Weighted Anderson clusters for the spin-(1, ½) Heisenberg chain with four-spin exchange

Each cell n ∈ ℤ has spins aₙ and bₙ of lengths 1 and ½ (ħ = 1), and

H = Σₙ [aₙ·bₙ + bₙ·aₙ₊₁ − 0.25 [(aₙ·bₙ)(aₙ₊₁·bₙ₊₁) + (bₙ·aₙ₊₁)(bₙ₊₁·aₙ₊₂)]].

Bound the ground-state energy per cell, e, by sharing each coupling among its copies in a finite cluster, equally and then optimally.

Gaps come from the printed, rounded bounds.

If the translates of K add up to H, then e is at least K's lowest level. All bounds are verified and rounded outwards. On the consecutive sites a₁, b₁, a₂, b₂, a₃ (written a₁…a₃), equal shares give

K = (1/2) (a₁·b₁ + a₂·b₂ + b₁·a₂ + b₂·a₃) − (1/4) [(a₁·b₁)(a₂·b₂) + (b₁·a₂)(b₂·a₃)].

The sectors of K begin at −1.335 for total spin 0 (4 multiplets), −1.580 for 1 (9), −1.7751 for 2 (8), −0.168 for 3 (4) and 0.875 for 4 (1). So e ≥ −1.776.

The lowest multiplet has ⟨a₁·b₁⟩ = −0.759 and ⟨a₂·b₂⟩ = −0.709; ⟨b₁·a₂⟩ = −0.709 and ⟨b₂·a₃⟩ = −0.759. To first order, moving part of a positive coupling to a copy with a higher mean raises the level. Optimizing and rounding gives

K = 0.45 a₁·b₁ + 0.55 a₂·b₂ + 0.55 b₁·a₂ + 0.45 b₂·a₃ − 0.25 (a₁·b₁)(a₂·b₂) − 0.25 (b₁·a₂)(b₂·a₃).

The sectors of K begin at −1.375 for total spin 0, −1.585 for 1, −1.7732 for 2, −0.207 for 3 and 0.875 for 4. So e ≥ −1.774.

Matrix-product states of bond dimension χ give e ≤ −1.719 (χ = 2), −1.7347 (χ = 4) and −1.7352 (χ = 8 to 48). For 8 of the 13 clusters tried, picked by their results, the table has the lower bound with equal shares, that level's total spin, and the bound with optimized shares. A gap is the distance to −1.7352 as a fraction of |e| ≈ 1.7352.

cluster | spins | states | equal shares | total spin | gap | optimized | gap | time
a₁…a₃ | 5 | 108 | −1.776 | 2 | 2.4% | −1.774 | 2.2% | 0.02 s
a₁…b₃ | 6 | 216 | −1.863 | 3/2 | 7.4% | −1.773 | 2.2% | 0.07 s
a₁…a₄ | 7 | 648 | −1.760 | 5/2 | 1.4% | −1.749 | 0.80% | 0.3 s
a₁…b₄ | 8 | 1296 | −1.826 | 2 | 5.2% | −1.748 | 0.74% | 0.5 s
b₁…b₅ | 9 | 2592 | −1.877 | 3/2 | 8.2% | −1.748 | 0.74% | 2 s
a₁…a₅ | 9 | 3888 | −1.753 | 3 | 1.0% | −1.7423 | 0.41% | 7 s
a₁…b₅ | 10 | 7776 | −1.805 | 5/2 | 4.0% | −1.7421 | 0.40% | 8 s
b₁…b₆ | 11 | 15552 | −1.847 | 2 | 6.4% | −1.7421 (unconverged) | 0.40% | 17 s

So −1.7421 ≤ e ≤ −1.7352. The lower bound comes from the row a₁…b₅, by a separate certificate that is not printed. Optimized, a₁…a₄ already beats the −1.753 of nine spins with equal shares. On b₁…b₅ optimizing gains 0.129. With the rest kept equal, reweighting aₙ·bₙ and bₙ·aₙ₊₁ alone recovers 89% of the unrounded gain; (aₙ·bₙ)(aₙ₊₁·bₙ₊₁) and (bₙ·aₙ₊₁)(bₙ₊₁·aₙ₊₂) alone, 46% (separate gains need not add up).

On a₁…b₅, the rounded shares below, listed from left to right, prove e ≥ −1.7426. This cluster's −1.7421 in the table above uses the shares before rounding. At the optimum, some state of the lowest level gives all copies of a term one mean. The means are uncertified.

term | copies' means at equal shares | new shares | common mean at the optimum | trial state
aₙ·bₙ | −0.68, −0.62, −0.61, −0.67, −0.97 | −0.14, 0.31, 0.63, 0.2, 0 | −0.726 | −0.725
bₙ·aₙ₊₁ | −0.79, −0.82, −0.82, −0.75 | 0.18, 0.63, 0.32, −0.13 | −0.727 | −0.725
(aₙ·bₙ)(aₙ₊₁·bₙ₊₁) | 0.49, 0.44, 0.46, 0.68 | −0.28, −0.12, 0.15, 0 | 0.577 | 0.571
(bₙ·aₙ₊₁)(bₙ₊₁·aₙ₊₂) | 0.69, 0.70, 0.66 | 0.15, −0.12, −0.28 | 0.579 | 0.571

Periodic rings have the uncertified energies per cell −1.7390 for 4 cells (inside [−1.7421, −1.7352]), −1.7362 for 5 (inside) and −1.7355 for 6 (inside).

With coupling J on (aₙ·bₙ)(aₙ₊₁·bₙ₊₁) and (bₙ·aₙ₊₁)(bₙ₊₁·aₙ₊₂), the cluster a₁…a₃ has these rounded best shares. The upper bounds use χ ≤ 16.

J | equal-share bound | shares of aₙ·bₙ | bₙ·aₙ₊₁ | e ≥ | e ≤
−0.125 | −1.624 | 0.46, 0.54 | 0.54, 0.46 | −1.622 | −1.593
−0.375 | −1.931 | 0.45, 0.55 | 0.55, 0.45 | −1.930 | −1.878
−0.5 | −2.091 | 0.45, 0.55 | 0.55, 0.45 | −2.089 | −2.023
−0.75 | −2.417 | 0.45, 0.55 | 0.55, 0.45 | −2.416 | −2.316